Stretching zero-point energy of (trifluoromethyl)silane

Consider the 7 bonds of (trifluoromethyl)silane (SMILES FC(F)(F)[SiH3]), leaving out all other motion: 1, 2 and 3 are C–F (1.350 Å, a = 2.13 Å⁻¹); 4 is C–Si (1.937 Å, a = 1.46 Å⁻¹); 5, 6 and 7 are Si–H (1.486 Å, a = 1.46 Å⁻¹). With Δrᵢ a bond's extension and aᵢ its Morse parameter, let xᵢ = aᵢΔrᵢ ∈ ℝ, pᵢ = −i∂/∂xᵢ and yᵢ = 1 − exp(−xᵢ). Wilson's kinetic matrix and B3LYP/def2-SVP force constants, rounded and without couplings under 0.4%, give symmetric matrices g and f. In cm⁻¹, H = p·gp + y·fy, with

p·gp = 10.4(p₁² + p₂² + p₃²) + 4.28p₄² + 36.9(p₅² + p₆² + p₇²) − 3.8(p₁p₂ + p₁p₃ + p₂p₃) − 3.2(p₁p₄ + p₂p₄ + p₃p₄) − 0.78(p₄p₅ + p₄p₆ + p₄p₇) − 0.93(p₅p₆ + p₅p₇ + p₆p₇),
y·fy = 33200(y₁² + y₂² + y₃²) + 31200y₄² + 34800(y₅² + y₆² + y₇²) + 9300(y₁y₂ + y₁y₃ + y₂y₃) + 3500(y₁y₄ + y₂y₄ + y₃y₄) + 440(y₁y₅ + y₁y₆ + y₂y₅ + y₂y₇ + y₃y₆ + y₃y₇) + 520(y₅y₆ + y₅y₇ + y₆y₇).

Bound its lowest eigenvalue E. All claims are about this model, not about experiment.

Bounds, including any figure marked "at least", are rounded outwards (lower ones down, upper ones up); within lower bounds, ε and d·η/2 are rounded up, and the bonds' energies down. The percentages below come from the printed numbers.

Uncoupled, each bond would be a Morse oscillator with energy √(gᵢᵢfᵢᵢ) − gᵢᵢ/4, in all 3·585.005 + 364.356 + 3·1123.965 = 5491.266. Since |2gᵢⱼpᵢpⱼ| ≤ ε(gᵢᵢpᵢ² + gⱼⱼpⱼ²) for ε = |gᵢⱼ|/√(gᵢᵢgⱼⱼ), and likewise for f, paying for the cross terms leaves the shares (0.394, 0.394, 0.394, 0.184, 0.942, 0.942, 0.942) of the gᵢᵢ and (0.649, 0.649, 0.649, 0.835, 0.97, 0.97, 0.97) of the fᵢᵢ. So E ≥ 3·296.11 + 143.03 + 3·1074.52 = 4254.92, and with one quantum in bond 4 the next level is at least 4539.82.

Completing a square with any vector field F(x) gives p·gp ≥ div F − F·g⁻¹F. Take F = N(y − η) for a matrix N with diagonal d, so that div F = Σdᵢ(1 − yᵢ), and put η = f⁻¹d/2. What remains is a quadratic form, and

E ≥ tr N − d·η/2 whenever f − Nᵀg⁻¹N ⪰ 0.

For N = diag(430.5, 430.5, 430.5, 164.5, 1114.1, 1114.1, 1114.1) that matrix has the pivots 10300, 9290, 7400, 11500, 880, 663, 16.1, and E ≥ 4798.3 − 29.53. The choice N = √(gf) makes the matrix vanish. Its trace is half the sum of the harmonic frequencies 590.1, 1112.9, 1185.1, 1185.1, 2254.8, 2272.1, 2272.1, which before their rounding is at least 5436.14. It has d = (565.83, 565.83, 565.83, 339.54, 1133.04, 1133.04, 1133.04) and η = (0.00631, 0.00631, 0.00631, 0.00438, 0.0160, 0.0160, 0.0160), whose unrounded values give d·η/2 ≤ 33.23.

From above, take the product of exp(−bᵢ(1 − mᵢ)xᵢ + bᵢyᵢ), with b = (56.5, 56.5, 56.5, 85.38, 30.71, 30.71, 30.71) and means ⟨y⟩ = m = (0.00655, 0.00655, 0.00655, 0.00475, 0.016, 0.016, 0.016). Its energy is 2730.07 (kinetic) + 2730.06 (variances) + 33.90 (m·fm). Ritz's method multiplies it by polynomials in y. Each distance below is to the best opposite bound, 5402.91 or 5403.25, relative to the anharmonic correction 33.23.

method | bound | distance | time
N diagonal | ≥ 4768.77 | 1910% | 30 ms
N on bonds that meet (31 entries) | ≥ 5390.9 | 37% | 50 ms
N full (49 entries) | ≥ 5402.91 | 1.0% | 20 ms
degree 0 (1 function) | ≤ 5494.1 | 274% | 60 ms
degree 2 (36 functions) | ≤ 5413.3 | 31% | 60 ms
degree 4 (330 functions) | ≤ 5404.6 | 5.1% | 80 ms
degree 6 (1716 functions) | ≤ 5403.40 | 1.5% | 100 ms
degree 8 (6435 functions) | ≤ 5403.25 | 1.0% | 500 ms

Temple's inequality cannot start, since 4539.82 is 863 below the trial energy. So 5402.91 ≤ E ≤ 5403.25 for (trifluoromethyl)silane, and the uncoupled value is too high by at least 88.

Forcing some entries of N to zero, and maximizing its trace again, shows what the 5 kinds of pair with the largest |NᵢⱼNⱼᵢ| are worth; the loss is the fall in the lower bound. Couplings are relative to the geometric mean of the diagonal, and the correlation of the y's is the Ritz state's.

pairs | bonds | in g | in f | correlation | loss
(1,4) (2,4) (3,4) | C–F, C–Si | −0.240 | 0.054 | −0.150 | 200
(1,2) (1,3) (2,3) | C–F, C–F | −0.183 | 0.140 | −0.156 | 140
(4,5) (4,6) (4,7) | C–Si, Si–H | −0.031 | 0 | −0.013 | 16
(5,6) (5,7) (6,7) | Si–H, Si–H | −0.013 | 0.007 | −0.010 | 18
(1,5) (1,6) (2,5) (2,7) (3,6) (3,7) | C–F, Si–H | 0 | 0.006 | −0.003 | 1.2

For other masses, recalculate the full N, and the Ritz value at degree 8 with b and m adapted to the new g. A deuteron on bond 5 makes g₅₅ = 19.09 and 5088.94 ≤ E ≤ 5089.27.

Gaps and ratios use the printed bounds unless stated. Intermediate decimals and uncertified values are each rounded from full precision. The final lower bound is that of the full N, kept to eight decimals.